A sum of squares for five Pauli strings on four qubits

Each site has a spin ½ with Pauli matrices X, Y, Z, and a string is a product of these. Enclose the lowest eigenvalue E₀ of
  (a) H = Z₄ + Z₁X₂ − Z₁Z₂ + 2X₁Z₂X₃ − 2X₂Z₃Z₄
  (b) H = 3Z₄ − 3Z₁X₂ + Z₁Z₂ − 2X₁Z₂X₃ + 4X₂Z₃Z₄
  (c) H = −4Z₄ + 4Z₁X₂ + 2Z₁Z₂ + X₁Z₂X₃ + 4X₂Z₃Z₄
  (d) H = −Z₄ − 3Z₁X₂ − 3Z₁Z₂ − 2X₁Z₂X₃ + 2X₂Z₃Z₄

Bounds are rounded outwards (lower ones down, upper ones up). Percentages come from the rounded numbers as printed.

(a) Giving each term its own lowest eigenvalue, E₀ ≥ −7. The aim is to write the energy as a constant plus squares A†A, whose means cannot be negative. In A†A, two strings with real coefficients leave a cross term only if they commute, and a relative factor i reverses that. Take
  A₁ = Z₁ + 5X₂ + iZ₁Y₂ − 2iX₁Y₂X₃ − 2Z₃Z₄
    A₁†A₁ = 35 + 10Z₁X₂ + 4Y₁Y₂X₃ − 4Z₁Z₃Z₄ − 10Z₁Z₂ + 20X₁Z₂X₃ − 20X₂Z₃Z₄ − 8X₁Y₂Y₃Z₄
Let W = A₁†A₁, and compare it with the energy term by term:
operator | coefficient in W | in 10H
Z₄ | 0 | 10
Z₁X₂ | 10 | 10
Z₁Z₂ | −10 | −10
X₁Z₂X₃ | 20 | 20
X₂Z₃Z₄ | −20 | −20
Y₁Y₂X₃ | 4 | 0
Z₁Z₃Z₄ | −4 | 0
X₁Y₂Y₃Z₄ | −8 | 0
1 | 35 | 0
So 10H = W − 35 + 10Z₄ − 4Y₁Y₂X₃ + 4Z₁Z₃Z₄ + 8X₁Y₂Y₃Z₄. As ⟨W⟩ ≥ 0 and no string's mean exceeds 1 in size, E₀ ≥ (−35 − 10 − 4 − 4 − 8)/10 = −61/10 = −6.1.

For an upper bound, take these blocks side by side (unnormalized, with Z = 1 on ↑):
  5|↑↑↑⟩ − 4|↑↓↑⟩ − 4|↓↑↓⟩ − 5|↓↓↓⟩ on sites 1, 2 and 3, with ⟨Z₁X₂⟩ = ⟨X₂Z₃⟩ = ⟨X₁Z₂X₃⟩ = −40/41, ⟨Z₁Z₂⟩ = 9/41
  |↓⟩ on site 4, with ⟨Z₄⟩ = −1
A term's mean is the product of its parts' means in the blocks. This gives ⟨H⟩ = −1 − 40/41 − 9/41 + 2·(−40/41) − 2·(−40/41)·(−1) = −250/41 ≤ −6.0975.

Hence −6.1 ≤ E₀ ≤ −6.0975, a gap of 0.041% of the trial energy's depth below the spectrum's mean (at 0). Numerically (uncertified) E₀ ≈ −6.09902, so the upper bound has 61% of the slack.

(b) Term by term, E₀ ≥ −13. Take
  A₁ = 9 − 3Z₁X₂ + Z₁Z₂ − 2X₁Z₂X₃ + 4X₂Z₃Z₄
    A₁² = 111 − 54Z₁X₂ + 18Z₁Z₂ − 36X₁Z₂X₃ + 72X₂Z₃Z₄ + 12Y₁Y₂X₃ − 24Z₁Z₃Z₄ − 16X₁Y₂Y₃Z₄
Let W = A₁²:
operator | in W | in 18H
Z₄ | 0 | 54
Z₁X₂ | −54 | −54
Z₁Z₂ | 18 | 18
X₁Z₂X₃ | −36 | −36
X₂Z₃Z₄ | 72 | 72
Y₁Y₂X₃ | 12 | 0
Z₁Z₃Z₄ | −24 | 0
X₁Y₂Y₃Z₄ | −16 | 0
1 | 111 | 0
So 18H = W − 111 + 54Z₄ − 12Y₁Y₂X₃ + 24Z₁Z₃Z₄ + 16X₁Y₂Y₃Z₄. Thus E₀ ≥ (−111 − 54 − 12 − 24 − 16)/18 = −217/18 ≥ −12.0556.

For an upper bound, take the state with Z₁X₂ = X₁Z₂X₃ = X₂Z₃ = 1, Z₄ = −1. Only products of the fixed strings have nonzero means, so ⟨Z₁Z₂⟩ = 0, ⟨X₂Z₃Z₄⟩ = −1. This gives ⟨H⟩ = 3·(−1) − 3 − 2 + 4·(−1) = −12.

Hence −12.0556 ≤ E₀ ≤ −12, a gap of 0.46% of the trial energy's depth below the spectrum's mean (at 0). Numerically E₀ ≈ −12.0554, so the upper bound has over 99% of the slack.

(c) Term by term, E₀ ≥ −15. Take
  A₁ = 2Z₁ + 4X₂ − iZ₁Y₂ + 2Z₃Z₄
    A₁†A₁ = 25 + 16Z₁X₂ + 8Z₁Z₃Z₄ + 8Z₁Z₂ + 16X₂Z₃Z₄
Let W = A₁†A₁:
operator | in W | in 4H
Z₄ | 0 | −16
Z₁X₂ | 16 | 16
Z₁Z₂ | 8 | 8
X₁Z₂X₃ | 0 | 4
X₂Z₃Z₄ | 16 | 16
Z₁Z₃Z₄ | 8 | 0
1 | 25 | 0
So 4H = W − 25 − 16Z₄ + 4X₁Z₂X₃ − 8Z₁Z₃Z₄. Thus E₀ ≥ (−25 − 16 − 4 − 8)/4 = −53/4 = −13.25.

For an upper bound, start from the state with Z₁X₂ = X₁Z₂X₃ = X₂Z₃ = −1, Z₄ = 1. With c = cos θ and s = sin θ, U = exp(iθG/2) has U†PU = cP + i·sPG if P anticommutes with G. Apply U for
  G = Y₂, c₁ = 40/41, s₁ = 9/41
Only products of the fixed strings have nonzero means in the starting state, so ⟨Z₄⟩ = 1, ⟨Z₁X₂⟩ = ⟨X₁Z₂X₃⟩ = ⟨X₂Z₃Z₄⟩ = −c₁ = −40/41, ⟨Z₁Z₂⟩ = −s₁ = −9/41. This gives ⟨H⟩ = −4 + 4·(−40/41) + 2·(−9/41) − 40/41 + 4·(−40/41) = −542/41 ≤ −13.2195.

Hence −13.25 ≤ E₀ ≤ −13.2195, a gap of 0.23% of the trial energy's depth below the spectrum's mean (at 0). Numerically E₀ ≈ −13.21954, so the lower bound has over 99% of the slack.

(d) Term by term, E₀ ≥ −11. Take
  A₁ = 3Z₁ − 8X₂ − 3iZ₁Y₂ − 2iX₁Y₂X₃ − 2Z₃Z₄
    A₁†A₁ = 90 − 48Z₁X₂ + 12Y₁Y₂X₃ − 12Z₁Z₃Z₄ − 48Z₁Z₂ − 32X₁Z₂X₃ + 32X₂Z₃Z₄ − 8X₁Y₂Y₃Z₄
Let W = A₁†A₁:
operator | in W | in 16H
Z₄ | 0 | −16
Z₁X₂ | −48 | −48
Z₁Z₂ | −48 | −48
X₁Z₂X₃ | −32 | −32
X₂Z₃Z₄ | 32 | 32
Y₁Y₂X₃ | 12 | 0
Z₁Z₃Z₄ | −12 | 0
X₁Y₂Y₃Z₄ | −8 | 0
1 | 90 | 0
So 16H = W − 90 − 16Z₄ − 12Y₁Y₂X₃ + 12Z₁Z₃Z₄ + 8X₁Y₂Y₃Z₄. Thus E₀ ≥ (−90 − 16 − 12 − 12 − 8)/16 = −69/8 = −8.625.

For an upper bound, take these blocks side by side:
  3|↑↑↓⟩ + 2|↑↓↓⟩ + 2|↓↑↑⟩ − 3|↓↓↑⟩ on sites 1, 2 and 3, with ⟨Z₁X₂⟩ = ⟨X₁Z₂X₃⟩ = 12/13, ⟨Z₁Z₂⟩ = 5/13, ⟨X₂Z₃⟩ = −12/13
  |↑⟩ on site 4, with ⟨Z₄⟩ = 1
This gives ⟨H⟩ = −1 − 3·(12/13) − 3·(5/13) − 2·(12/13) + 2·(−12/13) = −112/13 ≤ −8.6153.

Hence −8.625 ≤ E₀ ≤ −8.6153, a gap of 0.11% of the trial energy's depth below the spectrum's mean (at 0). Numerically E₀ ≈ −8.61577, so the lower bound has 95% of the slack.